Two biased qubits with XX coupling, and one mode with rotating-wave coupling

With Pauli matrices X, Y, Z and an untruncated oscillator a, in units of a's quantum,
H = 0.25(X₁ + X₂) + 0.5(Z₁ + Z₂) + 0.5X₁X₂ + a†a + [(0.8(X₁ + X₂) − 0.8i(Y₁ + Y₂))a† + h.c.].
Bound the ground energy E from below, by sums of squares and by constraints on the ground state's moments.

Bounds are rounded outwards (lower ones down, upper ones up). Gaps and percentages come from the printed numbers, unless stated otherwise.

H is real and commutes with the relabelling (2 → 1, 1 → 2). A Ritz state with up to 10 quanta gives E ≤ −3.09011, which is S ≈ 1.93 below the uncoupled level at −1.162. Dropping the square A†A with A = 0.8(X₁ + X₂) − 0.8i(Y₁ + Y₂) + a leaves −2.56 + 0.25(X₁ + X₂) − 0.78(Z₁ + Z₂) − 0.78X₁X₂ − 1.28Y₁Y₂, so E ≥ −4.8052, a gap of 0.89 S.

Any other squares A†A may be dropped too, if what remains acts on the qubits alone. Letting A combine a, a† and qubit operators of the same symmetry gives −3.6892, closing 65% of that gap. Further terms in A, the best pair first, with the runners-up in brackets:
Y₁Y₂a and Y₁Y₂a†: −3.6799, 66% closed (in their place, the pair with Z₁Z₂a would reach about −3.6805 and that with X₁X₂a −3.6855).
(X₁Z₂a + Z₁X₂a) and (X₁Z₂a† + Z₁X₂a†): −3.6538, 67% closed (in their place, the pair with X₁X₂a would reach about −3.6788 and that with Z₁Z₂a −3.6788).

Pruned and rounded, such a certificate is H = R + Σ Qᵢⱼvᵢ†vⱼ, with Q positive semidefinite and given by its lower triangle:
v = (X₁ + X₂, i(Y₁ + Y₂), Z₁ + Z₂, X₁Z₂ + Z₁X₂, i(Y₁Z₂ + Z₁Y₂), a, a†),
Q = [0.658; −0.271, 0.647; 0.023, 0.135, 0.042; −0.006, −0.033, −0.01, 0.004; −0.136, −0.01, −0.023, 0.006, 0.039; 0.593, −0.617, −0.08, 0.02, −0.077, 0.797; 0.207, 0.183, 0.08, −0.02, −0.077, 0, 0.203].
Expanding reproduces H's terms with oscillators, here up to adjoints and relabelling:
X₁a: 0.593 + 0.207 = 0.8
iY₁a: 0.617 + 0.183 = 0.8
a†a: 0.797 + 0.203 = 1
Z₁a: −0.08 + 0.08 = 0
X₁Z₂a: 0.02 − 0.02 = 0
iY₁Z₂a: 0.077 − 0.077 = 0
What remains is R = −2.983 + 0.002(Z₁ + Z₂) − 0.762X₁X₂ − 0.758Y₁Y₂ − 0.76Z₁Z₂, whose lowest eigenvalue gives E ≥ −3.749. This short version closes 62% of the first gap.

Allowing every A that is linear in the oscillator is the same as minimizing ⟨H⟩ over moments of degree 2 with all ⟨A†A⟩ ≥ 0, and gives −3.0948. An eigenstate also has ⟨[H, O]⟩ = 0, which that optimum violates. Of the most violated cases, these four gain most, with shares from unrounded bounds:
[H, iX₁Y₂a] = −0.8X₁ − 0.8iY₂ − 0.8X₁Z₂ − 0.8iZ₁Y₂ − Z₂a + X₁X₂a − Y₁Y₂a − iX₁Y₂a − 0.5X₁Z₂a − 1.6(X₁Z₂a² + X₁Z₂a†a) + 1.6i(Z₁Y₂a² − Z₁Y₂a†a) has the mean −0.036. Imposed alone, it closes under 1% of what is left.
[H, Y₁Y₂a] = 0.8i(Y₁ + Y₂) + 0.8i(Y₁Z₂ + Z₁Y₂) − i(X₁Y₂a + Y₁X₂a) − Y₁Y₂a + 0.5i(Y₁Z₂a + Z₁Y₂a) + 1.6i(Y₁Z₂a² + Y₁Z₂a†a + Z₁Y₂a² + Z₁Y₂a†a) has the mean −0.035. Imposed alone, it closes under 1% of what is left.
[H, X₁X₂a] = −0.8(X₁ + X₂) − 0.8(X₁Z₂ + Z₁X₂) − X₁X₂a + i(X₁Y₂a + Y₁X₂a) + 1.6(X₁Z₂a² − X₁Z₂a†a + Z₁X₂a² − Z₁X₂a†a) has the mean 0.033. Imposed alone, it closes under 1% of what is left.
[H, Z₁a] = 0.8X₁ − 0.8iY₁ − 0.8Z₁X₂ + 0.8iZ₁Y₂ − 0.5iY₁a − Z₁a − iY₁X₂a − 1.6(X₁a² − X₁a†a) − 1.6i(Y₁a² + Y₁a†a) has the mean −0.0096. Imposed alone, it closes under 1% of what is left.
A ground state has ⟨O†[H, O]⟩ ≥ 0 as well, since O cannot lower its energy. One case limits the fourth moment:
O = a²: ⟨1.6(X₁a†²a + X₂a†²a) − 1.6i(Y₁a†²a + Y₂a†²a) + 2a†²a²⟩ ≤ 0.

In the table O runs over the products whose commutator fits the degree, and ⟨Oᵢ†[H, Oⱼ]⟩ is a positive matrix. A row keeps the bound from a subset of its constraints if that came out higher.
constraints | moments | lower bound | gap/S | time
degree 2: squares | 33 | −3.0948 | 0.0024 | 20 ms
and [H, O] | 33 | −3.0947 | 0.0024 | 20 ms
and O†[H, O] | 33 | −3.0947 | 0.0024 | 40 ms
degree 4: squares alone | 80 | −3.0948 | 0.0024 | 50 ms
and O†[H, O] for O = a² | 80 | −3.0947 | 0.0024 | 40 ms
and [H, O] | 80 | −3.0915 | 7.2e-4 | 40 ms
and O†[H, O] | 80 | −3.0915* | 7.2e-4 | 0.2 s
*Proved, but the solver was too inaccurate to tell whether these constraints give more.
Squares of degree 4 alone gain nothing, as their quartic terms cannot cancel. The solver's residuals are bounded with the ground state's ‖aᵏψ‖ ≤ 3.2ᵏ, which follows from taking those powers for O. Maximizing ⟨H⟩ under the last row's constraints gives E ≤ −3.067 with no trial state.

With ⟨H⟩ held below the Ritz bound, the sixth row encloses these moments of the equal mixture of ground states:
moment | first row's optimum (uncertified) | proved
⟨X₁⟩ | −0.608 | [−0.65, −0.60]
⟨Z₁⟩ | −0.101 | [−0.105, −0.101]
⟨X₁X₂⟩ | 0.436 | [0.43, 0.49]
⟨X₁a⟩ | −0.780 | [−0.85, −0.77]
⟨iY₁a⟩ | −0.833 | [−0.83, −0.76]
⟨a²⟩ | −0.085 | [−0.09, 0.12]
⟨a†a⟩ | 2.253 | [2.21, 2.26]